Particular solutions in a convex heptagon

The vertices are A(2, 0), B(6, 0), C(7, 3), D(6, 6), E(1, 6), F(0, 4) and G(0, 1), anticlockwise. Enclose the lowest eigenvalues of the continuum −∇² with hard walls.

Bounds are rounded outwards (lower ones down, upper ones up), and the relative error ε is rounded up.

In polar coordinates about a corner, with θ = 0 on the next side and continuous across the polygon, write [ν] = J_ν(0.712r) sin νθ. If ν is a multiple of 180°/angle, this vanishes on both adjacent sides. The sum u of the terms below solves −∇²u = 0.712²u exactly, and is fitted to be small on the walls. Every fit starts from an accurate finite-element estimate of the level.

corner | angle | terms | r, θ at (3.5, 3) | value there
A | 153.43° | 2.55[1.173] + 3.56[2.346] + 6[3.519] | 3.354, 63.4° | 1.4933
B | 108.43° | −0.86[1.660] + 4.67[3.320] | 3.905, 58.2° | −0.6565
C | 143.13° | 0.74[1.258] + 2.62[2.515] − 12.5[3.773] | 3.500, 71.6° | 1.5882
D | 108.43° | −0.87[1.660] − 7.71[3.320] | 3.905, 50.2° | −0.8058
E | 116.57° | −2.09[1.544] + 3.33[3.088] | 3.905, 66.4° | −1.3927
F | 153.43° | 1.34[1.173] + 3.72[2.346] − 1.76[3.519] | 3.640, 74.1° | 1.0794
G | 116.57° | −0.07[1.544] − 9.32[3.088] | 4.031, 56.3° | −0.2992

side | u at its midpoint, corner by corner | proved bound on its size along the side
AB | −2.884 + 2.690 + 0.536 + 1.297 − 1.637 = 0.002 | 0.028
BC | 2.857 + 1.268 − 0.742 + 0.510 − 3.879 = 0.014 | 0.028
CD | 1.6709 + 0.7152 − 1.1897 − 0.6340 − 0.5540 = 0.0084 | 0.019
DE | −2.687 + 1.339 − 1.037 − 1.463 + 3.811 = −0.037 | 0.038
EF | −0.723 − 0.941 + 2.526 − 1.761 + 0.926 = 0.027 | 0.036
FG | 0.302 − 1.916 + 4.588 − 3.028 + 0.083 = 0.029 | 0.031
GA | −0.570 − 0.458 − 0.878 + 1.049 + 0.874 = 0.017 | 0.028

On the disc of radius 3 about (3.5, 3), the angular mean of u is 1.0067 J₀(0.712r), whose square integrates to 1.0067²π×3²(J₀² + J₁²), with J₀ = 0.1462 and J₁ = 0.5643 at the rim. So ‖u‖ ≥ 3.12. Then ε = (wall maximum)√area/‖u‖ ≤ 0.038√37/3.12 ≤ 0.075, and Moler–Payne puts a level between 0.712²/(1 ± ε), in [0.471, 0.549]. It is λ₁, since finite elements prove λ₂ ≥ 1.19. Longer sums, with the wavenumber refitted, give:

terms | relative error ε | lower | upper | time
24 | 0.032 | 0.493 | 0.527 | 0.3 s
32 | 0.00071 | 0.50958 | 0.51032 | 0.3 s
40 | 0.00013 | 0.50988 | 0.51002 | 0.5 s
48 | 3.0×10⁻⁶ | 0.5099455 | 0.5099486 | 0.5 s

With one corner left out and all 40 terms placed at the others, ε is 0.016 without A (ν = 1.173), 0.016 without C (ν = 1.258), 0.015 without F (ν = 1.173), 0.0063 without E (ν = 1.544), 0.0052 without G (ν = 1.544), 0.0046 without D (ν = 1.660) and 0.0038 without B (ν = 1.660).

Higher levels are enclosed in the same way, and numbered by finite-element bounds on their neighbours.

level | the one before ≤ | the next ≥ | ε, 48 terms | enclosure
2 | 0.510 | 1.35 | 9.5×10⁻⁶ | 1.204452 to 1.204476
3 | 1.21 | 2.13 | 5.4×10⁻⁶ | 1.370227 to 1.370243
4 | 1.38 | 2.27 | 8.2×10⁻⁵ | 2.16609 to 2.16646